Bounds on LiHe₂H⁶⁺ (line, R = 1.25 bohr) carried over from other molecules

Two electrons move in the continuum around fixed nuclei: Li, He(1), He(2) and H lie on a line in that order, with spacing R, where R = 1.25. In atomic units Ĥ = h₁ + h₂ + 1/r₁₂, with h = −∇²/2 − 3/r_Li − 2/r_He(1) − 2/r_He(2) − 1/r_H. Energies omit the nuclear repulsion, 2/1.25 + 4/1.25 + 6/1.25 + 2/2.5 + 6/2.5 + 3/3.75 = 13.6. The point group is C∞v, of whose rotations about the z axis only multiples of 45° are used to sort the states. How well do certified results for other charges and sizes bound the energy E of its lowest singlet and triplet, with no new integral?

Bounds are rounded outwards (lower ones down, upper ones up), with L/κ and its weighted sum rounded down and the cost of missing charge up. Percentages come from the printed numbers.

Let another molecule have the certified lower bound L, and fit on some of these centres when enlarged κ times. Scaling gives κT − ΣZ/r + 1/r₁₂ ≥ L/κ with its charges Z, where T is the kinetic energy. From a library of solved molecules of comparable charge and size, a linear program picks some, with weights w that use no more repulsion than Ĥ has (Σw ≤ 1), and leave a share t = 1 − Σwκ ≥ 0 of T. If charges totalling z are missing once w is rounded down, they and tT are bounded like a hydrogenic atom, which costs z²/t for singlets and 5z²/(8t) for triplets. Then E is at least Σ wL/κ less that cost. Each row names a molecule, its charges and the centres that it is put on, and κ is the first two centres' distance here over that in the molecule (rounded up if irrational).

singlets of diatomics | L | κ | Z at Li | Z at He(1) | Z at He(2) | Z at H | L/κ | w
Li₂⁴⁺ (3, 3) on Li, He(1) | −11.539 | 1.25/2 = 0.625 | 3 | 3 | 0 | 0 | −18.463 | 0.064
Li₂⁴⁺ (3, 3) on Li, He(2) | −10.670 | 2.5/3 = 5/6 | 3 | 0 | 3 | 0 | −12.804 | 0.096
Be₂⁶⁺ (4, 4) on Li, He(2) | −18.805 | 2.5/2.5 = 1 | 4 | 0 | 4 | 0 | −18.805 | 0.427
Be₂⁶⁺ (4, 4) on He(1), H | −18.805 | 2.5/2.5 = 1 | 0 | 4 | 0 | 4 | −18.805 | 0.25
B₂⁸⁺ (5, 5) on Li, He(1) | −34.558 | 1.25/1 = 1.25 | 5 | 5 | 0 | 0 | −27.647 | 0.161
weighted sum |  | 0.99825 | 2.993 | 1.997 | 1.996 | 1 | −19.5930 | 0.998

With z = 0.007 + 0.003 + 0.004 and t = 0.00175, E ≥ −19.5930 − 0.1120 = −19.7050.

singlets of up to three centres | L | κ | Z at Li | Z at He(1) | Z at He(2) | Z at H | L/κ | w
LiHeH⁴⁺ (1, 2, 3) on H, He(2), Li | −9.445 | 1.25/1.25 = 1 | 3 | 0 | 2 | 1 | −9.445 | 0.025
Li₂He⁶⁺ (3, 2, 3) on Li, He(1), H | −13.951 | 1.25/1 = 1.25 | 3 | 2 | 0 | 3 | −11.161 | 0.324
He₃⁴⁺ (2, 2, 2) on Li, He(1), He(2) | −7.305 | 1.25/2 = 0.625 | 2 | 2 | 2 | 0 | −11.688 | 0.051
Li₂He⁶⁺ (3, 2, 3) on Li, He(1), He(2) | −13.467 | 1.25/1.5 = 5/6 | 3 | 2 | 3 | 0 | −16.161 | 0.545
Be₂Li⁹⁺ (4, 3, 4) on Li, He(1), He(2) | −29.642 | 1.25/0.8 = 1.5625 | 4 | 3 | 4 | 0 | −18.971 | 0.051
weighted sum |  | 9559/9600 | 2.988 | 1.993 | 1.991 | 0.997 | −14.2237 | 0.996

With z = 0.012 + 0.007 + 0.009 + 0.003 and t = 41/9600, E ≥ −14.2237 − 0.2251 = −14.4488.

singlets of up to four centres | L | κ | Z at Li | Z at He(1) | Z at He(2) | Z at H | L/κ | w
Li₂He⁶⁺ (3, 2, 3) on Li, He(1), He(2) | −13.467 | 1.25/1.5 = 5/6 | 3 | 2 | 3 | 0 | −16.161 | 0.25
Be₂Li⁹⁺ (4, 3, 4) on Li, He(1), He(2) | −23.817 | 1.25/1.25 = 1 | 4 | 3 | 4 | 0 | −23.817 | 0.0625
HeH₃³⁺ (2, 1, 1, 1) on Li, He(1), He(2), H | −4.162 | 1.25/3 = 5/12 | 2 | 1 | 1 | 1 | −9.989 | 0.0625
LiHeH₂⁵⁺ (3, 2, 1, 1) on Li, He(1), He(2), H | −12.265 | 1.25/1.25 = 1 | 3 | 2 | 1 | 1 | −12.265 | 0.3125
LiHe₃⁷⁺ (3, 2, 2, 2) on Li, He(1), He(2), H | −15.999 | 1.25/1 = 1.25 | 3 | 2 | 2 | 2 | −12.800 | 0.3125
weighted sum |  | 1 | 3 | 2 | 2 | 1 | −13.9860 | 1

No charge is missing, so E ≥ −13.9860. From above, the library's best singlet trial function for this shape, that of LiHeH₂⁵⁺ (3, 2, 1, 1) on Li, He(1), He(2), H, with κ = 1, has T ≤ 6.668, 1/r₁₂ ≤ 1.300 and Σ1/r ≥ 4.670 at Li, 2.322 at He(1), 0.976 at He(2) and 0.596 at H, so E ≤ 6.668 + (1.300 − 3·4.670 − 2·2.322 − 2·0.976 − 0.596) ≤ −13.234.

triplets of diatomics | L | κ | Z at Li | Z at He(1) | Z at He(2) | Z at H | L/κ | w
Be₂⁶⁺ (4, 4) on Li, He(2) | −18.805 | 2.5/2.5 = 1 | 4 | 0 | 4 | 0 | −18.805 | 0.5
Be₂⁶⁺ (4, 4) on He(1), H | −18.805 | 2.5/2.5 = 1 | 0 | 4 | 0 | 4 | −18.805 | 0.25
B₂⁸⁺ (5, 5) on Li, He(1) | −34.001 | 1.25/1 = 1.25 | 5 | 5 | 0 | 0 | −27.201 | 0.2
weighted sum |  | 1 | 3 | 2 | 2 | 1 | −19.5440 | 0.95

No charge is missing, so E ≥ −19.5440.

triplets of up to three centres | L | κ | Z at Li | Z at He(1) | Z at He(2) | Z at H | L/κ | w
BeHe₂⁶⁺ (2, 2, 4) on H, He(2), Li | −15.348 | 1.25/1 = 1.25 | 4 | 0 | 2 | 2 | −12.279 | 0.2
Li₂He⁶⁺ (3, 2, 3) on Li, He(1), H | −13.885 | 1.25/1 = 1.25 | 3 | 2 | 0 | 3 | −11.108 | 0.2
He₃⁴⁺ (2, 2, 2) on Li, He(1), He(2) | −7.153 | 1.25/2 = 0.625 | 2 | 2 | 2 | 0 | −11.445 | 0.28
Li₃⁷⁺ (3, 3, 3) on Li, He(1), He(2) | −15.531 | 1.25/1.5 = 5/6 | 3 | 3 | 3 | 0 | −18.638 | 0.24
Be₃¹⁰⁺ (4, 4, 4) on Li, He(1), He(2) | −32.951 | 1.25/0.8 = 1.5625 | 4 | 4 | 4 | 0 | −21.089 | 0.08
weighted sum |  | 1 | 3 | 2 | 2 | 1 | −14.0423 | 1

No charge is missing, so E ≥ −14.0423.

triplets of up to four centres | L | κ | Z at Li | Z at He(1) | Z at He(2) | Z at H | L/κ | w
He₃⁴⁺ (2, 2, 2) on Li, He(1), He(2) | −7.153 | 1.25/2 = 0.625 | 2 | 2 | 2 | 0 | −11.445 | 1/12
BeHe₂⁶⁺ (4, 2, 2) on Li, He(1), He(2) | −17.584 | 1.25/1 = 1.25 | 4 | 2 | 2 | 0 | −14.068 | 1/3
He₄⁶⁺ (2, 2, 2, 2) on Li, He(1), He(2), H | −8.578 | 1.25/2 = 0.625 | 2 | 2 | 2 | 2 | −13.725 | 0.25
LiHeH₂⁵⁺ (3, 1, 2, 1) on Li, He(1), He(2), H | −10.818 | 1.25/1.25 = 1 | 3 | 1 | 2 | 1 | −10.818 | 1/6
Li₂He₂⁸⁺ (3, 3, 2, 2) on Li, He(1), He(2), H | −18.626 | 1.25/1 = 1.25 | 3 | 3 | 2 | 2 | −14.901 | 1/6
weighted sum |  | 1 | 3 | 2 | 2 | 1 | −13.3609 | 1

No charge is missing, so E ≥ −13.3609. From above, the library's best triplet trial function for this shape, that of LiHeH₂⁵⁺ (3, 2, 1, 1) on Li, He(1), He(2), H, with κ = 1, has T ≤ 7.226, 1/r₁₂ ≤ 0.714 and Σ1/r ≥ 3.801 at Li, 2.930 at He(1), 1.305 at He(2) and 0.698 at H, so E ≤ 7.226 + (0.714 − 3·3.801 − 2·2.930 − 2·1.305 − 0.698) ≤ −12.631.

Solving this system directly shows the losses. In brackets is each bound's distance from the direct upper bound, relative to the ionization energy (the ion's ground energy, from a separate trial function, less this level's upper bound: −7.336 + 13.325 = 5.989 for ¹Σ⁺, −7.336 + 12.843 = 5.507 for ³Σ⁺):

spin | direct enclosure | direct, without electron repulsion | carried lower bounds | carried upper bound
singlet | [−13.326292, −13.325969] | −14.676 (23%) | −19.7050 (107%), −14.4488 (19%), −13.9860 (11%) | −13.234 (1.5%)
triplet | [−12.843826, −12.843559] | −13.469 (11%) | −19.5440 (122%), −14.0423 (22%), −13.3609 (9.4%) | −12.631 (3.9%)